A ground-state bootstrap for a spin-½ chain with XXX, XZ and ZX terms

Each site n ∈ ℤ has a spin ½, with Pauli matrices Xₙ, Yₙ, Zₙ, and

H = Σₙ [−XₙXₙ₊₁Xₙ₊₂ − 0.5 (XₙZₙ₊₁ + ZₙXₙ₊₁)].

Without a trial state, bound ⟨Xₙ⟩ and the energy per site, e, in every translation-invariant ground state.

Bounds are rounded outwards (lower ones down, upper ones up). Widths and percentages come from the printed bounds.

A ground state is stationary and no local operator A can lower its energy, so ⟨[H, A]⟩ = 0 and ⟨A†[H, A]⟩ ≥ 0. Here

[H, Xₙ] = 2i(−0.5Xₙ₋₁Yₙ − 0.5YₙXₙ₊₁),
[H, Yₙ] = 2i(0.5Xₙ₋₁Xₙ − 0.5Zₙ₋₁Zₙ + 0.5XₙXₙ₊₁ − 0.5ZₙZₙ₊₁ − Xₙ₋₂Xₙ₋₁Zₙ − Xₙ₋₁ZₙXₙ₊₁ − ZₙXₙ₊₁Xₙ₊₂),
[H, Zₙ] = 2i(0.5Zₙ₋₁Yₙ + 0.5YₙZₙ₊₁ + Xₙ₋₂Xₙ₋₁Yₙ + Xₙ₋₁YₙXₙ₊₁ + YₙXₙ₊₁Xₙ₊₂).

A semidefinite program over locally translation-invariant density matrices on four spins gives only ⟨Xₙ⟩ ≥ −1. Each line adds one equation, or the real part of one inequality, rescaled and with its strings translated to the origin. It was picked for its gain and brevity, from up to 12 violated ones tried at that step. Its value at the previous optimum and the program's new bound follow. Any last steps that gained almost nothing are left out.
- A = 2Y₂ + iZ₂ − 2iX₁Z₂: ⟨32X₁ − 8Z₁ − 24X₁X₂ + 17X₁Z₂ + 9Z₁X₂ − 16X₁X₃ + 8X₁Z₃ + 54X₁X₂X₃ − 4X₁X₂Z₃ + 16X₁X₃X₄ − 8X₁X₂X₃X₄⟩ ≥ 0 (was −150.00), and now ⟨Xₙ⟩ ≥ −0.636.
- A = X₁Y₂X₃: ⟨Z₁ − X₁X₂ + X₁Z₂X₄ + X₁Z₃X₄ + X₁Y₂Y₃X₄⟩ = 0 (was −1.28), and now ⟨Xₙ⟩ ≥ −0.589.
- A = 2X₁ − iY₁ − Z₁X₂: ⟨9X₁ + 5X₁Z₂ + 4Z₁X₂ + 3Z₁X₃ + 7X₁X₂X₃ + Y₁Y₂X₃ + Z₁Z₂X₃ + 2X₁X₂X₄ + 2X₁X₂Z₃X₄⟩ ≥ 0 (was −2.58), and now ⟨Xₙ⟩ ≥ −0.545.
- A = X₁Y₂: ⟨X₁ − 2Z₁X₂ − 2X₁Z₃ + X₁X₂X₃ − X₁Y₂Y₃ − X₁Z₂Z₃ − 2X₁Z₂X₃X₄⟩ = 0 (was −0.50), and now ⟨Xₙ⟩ ≥ −0.535.

Starting afresh from ⟨Xₙ⟩ ≤ 1:
- A = Y₁: ⟨X₁X₂ − Z₁Z₂ − X₁X₂Z₃ − X₁Z₂X₃ − Z₁X₂X₃⟩ = 0 (was 1.00), and now ⟨Xₙ⟩ ≤ 0.956.

Starting afresh from e ≤ 1.164:
- A = Y₁ + iZ₁ − 2iZ₁X₂: ⟨16X₁ − 4Z₁ − 16X₁X₂ + 3X₁Z₂ + 11Z₁X₂ − 12X₁X₃ + 4Z₁X₃ + 36X₁X₂X₃ − 4Z₁X₂X₃ + 8X₁X₂X₄ − 8X₁X₂X₃X₄⟩ ≥ 0 (was −90.90), and now e ≤ 0.579.
- A = 2Y₁ + Y₂ − 2iX₁X₂: ⟨11X₁Z₂ − 6Y₁Y₂ + 11Z₁X₂ − 6X₁X₃ + 15X₁X₂X₃ − 4X₁Z₂Z₃ − 4Z₁Z₂X₃⟩ ≥ 6 (was −15.77), and now e ≤ 0.204.
- A = 2Z₁ + iX₁Y₂ − iY₁Z₂: ⟨5X₁Z₂ + Y₁Y₂ + Z₁X₂ + X₁X₃ − Z₁Z₃ + 17X₁X₂X₃ + 4X₁Z₂Z₃ + 4Z₁Z₂X₃ − 4X₁X₂Z₄ + 2Z₁X₃X₄⟩ ≥ 2 (was −8.50), and now e ≤ 0.028.

The state may be averaged over complex conjugation and over the Pauli strings that commute with H, which settles many equations. With the remaining ones that fit the window (for single strings A within it), and the inequalities of all A on k adjacent spins, the bounds are as follows. Widths are those of e, relative to the estimate |e| ≈ 1.15822 from the trial state below.

spins | k | equations | ⟨Xₙ⟩ | e | width / |e| | time
3 | 1 | 1 | −0.566 to 0.956 | −1.223 to 0.001 | 106% | 0.06 s
4 | 2 | 6 | −0.498 to 0.954 | −1.164 to −0.373 | 68% | 0.1 s
5 | 3 | 28 | −0.400 to 0.951 | −1.159 to −0.574 | 51% | 2 s
6 | 3 | 120 | −0.392 to 0.9506 | −1.159 to −0.605 | 48% | 28 s

A matrix-product state of bond dimension 16 has ⟨Xₙ⟩ = 0.9505 and proves e ≤ −1.15822. On five spins:

conditions | ⟨Xₙ⟩
equations only | −0.951 to 0.951
equations, k = 1 | −0.519 to 0.951
equations, k = 2 | −0.460 to 0.951
equations, k = 3 | −0.400 to 0.951
e ≤ −1.15822 only | 0.942 to 0.954
equations, k = 3, e ≤ −1.15822 | 0.9450 to 0.9506

The interval from commutators, of width 1.351, is 113 times wider than the one from the trial energy, of width 0.012. Without a trial state, the best bounds are −0.392 ≤ ⟨Xₙ⟩ ≤ 0.9506 and −1.159 ≤ e ≤ −0.605. They come from the first table's row for six spins. The programs' certificates are not printed.